Order of two Bloch levels at Y in a rectangular lattice with plane group p2mg

A particle in the infinite continuum has H = −∇² + V, with

V = −0.4 C₁ − 0.4 C₂ + 0.3 C₃
C₁ = cos y
C₂ = sin x sin y
C₃ = cos 2y

The coordinates are the phases bᵢ·r of the cell's reciprocal basis, so ∇² = ∂x² + 0.5∂y², with energies in units of ħ²b₁²/2m. Reciprocal vectors G = (h, j) have integer entries, and |G|² = h² + 0.5j².

At Bloch vector k = (0, 1/2), sector A is even under (x, y) → (−x + π, y) and (x + π, −y). Sector B is even under (−x + π, y), and odd under (−x, −y). Bound their lowest levels, E_A and E_B, and Δ = E_B − E_A.

Bounds are rounded outwards (lower ones down, upper ones up). Percentages and bounds on Δ come from the printed numbers.

Term by term V ≥ −(0.4×1 + 0.4×1 + 0.3×1) = −1.1, and subdividing the cell proves V ≥ v = −0.75.

Sector A has symmetrized waves of kinetic energy 0.125, 1.125, 1.125, …, of which eight are needed.

function | kinetic energy t | mean square
f₁ = cos(y/2) | 0.125 | 1/2
f₂ = sin x sin(y/2) | 1.125 | 1/4
f₃ = cos(3y/2) | 1.125 | 1/2
f₄ = sin x sin(3y/2) | 2.125 | 1/4
f₅ = cos(5y/2) | 3.125 | 1/2
f₆ = cos 2x cos(y/2) | 4.125 | 1/4
f₇ = sin x sin(5y/2) | 4.125 | 1/4
f₈ = cos 2x cos(3y/2) | 5.125 | 1/4

C₁f₁ = (1/2) f₁ + (1/2) f₃
C₂f₁ = (1/2) f₂ + (1/2) f₄
C₃f₁ = (1/2) f₃ + (1/2) f₅
Vf₁ = −0.2 f₁ − 0.2 f₂ − 0.05 f₃ − 0.2 f₄ + 0.15 f₅
C₁f₂ = −(1/2) f₂ + (1/2) f₄
C₂f₂ = (1/4) f₁ − (1/4) f₃ − (1/4) f₆ + (1/4) f₈
C₃f₂ = −(1/2) f₄ + (1/2) f₇
Vf₂ = −0.1 f₁ + 0.2 f₂ + 0.1 f₃ − 0.35 f₄ + 0.1 f₆ + 0.15 f₇ − 0.1 f₈

So f₁ has energy θ = 0.125 − 0.2 = −0.075, and squared couplings (after normalization) w₂ = 0.2²/2 = 0.02, w₃ = 0.05² = 0.0025, w₄ = 0.2²/2 = 0.02 and w₅ = 0.15² = 0.0225. Orthogonal to f₁ and f₂, H ≥ t + v ≥ 1.125 − 0.75 = 0.375. So E = −0.122 is a lower bound if the Schur complement of H − E on f₁ and f₂ is nonnegative. Each other function lowers that by at most the product of its couplings over t + v − E, which leaves 1/2 × [[a, b], [b, c]], with
a = 0.047 − 0.0025/0.497 − 0.02/1.497 − 0.0225/2.497 ≥ 0.01959
c = 0.7235 − 0.01/0.497 − 0.06125/1.497 − 0.01625/3.497 − 0.005/4.497 ≥ 0.6567
|b| = |−0.1 + 0.005/0.497 − 0.035/1.497| ≤ 0.11332
As a > 0 and ac ≥ b², E_A ≥ −0.122. From above, f₁ + u f₂ has energy (−0.075 − 0.2 u + 0.6625 u²)/(1 + 0.5 u²), and u = 0.14 gives E_A ≤ −0.0891.

Sector B starts at t = 0.125, 1.125, 1.125, …, of which seven are needed.

function | t | mean square
g₁ = sin(y/2) | 0.125 | 1/2
g₂ = sin x cos(y/2) | 1.125 | 1/4
g₃ = sin(3y/2) | 1.125 | 1/2
g₄ = sin x cos(3y/2) | 2.125 | 1/4
g₅ = sin(5y/2) | 3.125 | 1/2
g₆ = sin x cos(5y/2) | 4.125 | 1/4
g₇ = sin(7y/2) | 6.125 | 1/2

C₁g₁ = −(1/2) g₁ + (1/2) g₃
C₂g₁ = (1/2) g₂ − (1/2) g₄
C₃g₁ = −(1/2) g₃ + (1/2) g₅
Vg₁ = 0.2 g₁ − 0.2 g₂ − 0.35 g₃ + 0.2 g₄ + 0.15 g₅
C₁g₃ = (1/2) g₁ + (1/2) g₅
C₂g₃ = (1/2) g₂ − (1/2) g₆
C₃g₃ = −(1/2) g₁ + (1/2) g₇
Vg₃ = −0.35 g₁ − 0.2 g₂ − 0.2 g₅ + 0.2 g₆ + 0.15 g₇

Here θ = 0.125 + 0.2 = 0.325, and w₂ = 0.2²/2 = 0.02, w₃ = 0.35² = 0.1225, w₄ = 0.2²/2 = 0.02 and w₅ = 0.15² = 0.0225. Keeping g₁ and g₃, with E = 0.067 below 1.125 − 0.75:
a = 0.258 − 0.02/0.308 − 0.02/1.308 − 0.0225/2.308 ≥ 0.168
c = 1.058 − 0.02/0.308 − 0.04/2.308 − 0.02/3.308 − 0.0225/5.308 ≥ 0.9654
|b| = |−0.35 − 0.02/0.308 + 0.03/2.308| ≤ 0.402
As a > 0 and ac ≥ b², E_B ≥ 0.067. From above, g₁ + u g₃ has energy (0.325 − 0.7 u + 1.125 u²)/(1 + u²), and u = 0.38 gives E_B ≤ 0.194.

So far 0.1561 ≤ Δ ≤ 0.316, which already puts A lower. Now let P project on a sector's n functions of least kinetic energy, listed above or not. Ritz's upper bound ignores the rest. Schur's lower bound keeps the couplings to them, but lowers V to −0.75 among them. Aronszajn's lowers W = V + 0.75 ≥ 0 to WP(PWP)⁻¹PW, and also bounds the second level, which Temple's inequality needs.

sector | n | Ritz (upper) | Schur | Aronszajn | Temple | (upper − best lower)/splitting | time
A | 1 | −0.075 | −0.141 | −0.135 | −0.220 | 24% | 3 ms
A | 3 | −0.090 | −0.121 | −0.117 | −0.139 | 11% | 3 ms
A | 7 | −0.11192 | −0.11206 | −0.11206 | −0.11265 | 0.056% | 3 ms
A | 16 | −0.11204564 | −0.11204570 | −0.11204570 | −0.11204633 | 2.4×10⁻⁵% | 3 ms
B | 1 | 0.33 | −0.05 | 0.02 | −3.38 | 124% | 3 ms
B | 3 | 0.151 | 0.134 | 0.134 | 0.112 | 6.8% | 3 ms
B | 7 | 0.13912 | 0.13818 | 0.13823 | 0.13316 | 0.36% | 3 ms
B | 16 | 0.13831166 | 0.13831142 | 0.13831142 | 0.13830756 | 9.6×10⁻⁵% | 3 ms

Hence 0.25035706 ≤ Δ ≤ 0.25035736, and A is lower. Among all the levels at this k (uncertified), E_A is band 1 and E_B is band 2.

First-order perturbation theory gives Δ = 0.4. Second order gives −0.075 − 0.0225/1 − 0.02/2 − 0.0225/3 ≈ −0.1150 for A, which is provably too low, by about 1.2% of |Δ|. For B it gives 0.325 − 0.1425/1 − 0.02/2 − 0.0225/3 ≈ 0.1650, which is provably too high, by about 11% of |Δ|.

Against E_A ≈ −0.1120457, at n = 7 the Ritz value, −0.1119250, is 0.0001207 too high and the Schur bound, −0.1120591, is 0.0000134 too low. The omitted part of the state has mean kinetic energy 6.5 and mean potential −0.12 (uncertified), where the bound assumes −0.75. Giving every omitted function the least of their kinetic energies, 5.125, makes the Schur bound −0.1121038, which multiplies its error by 4.3. Using the floor −1.1 instead makes the Schur bound −0.1120678, which multiplies its error by 1.6.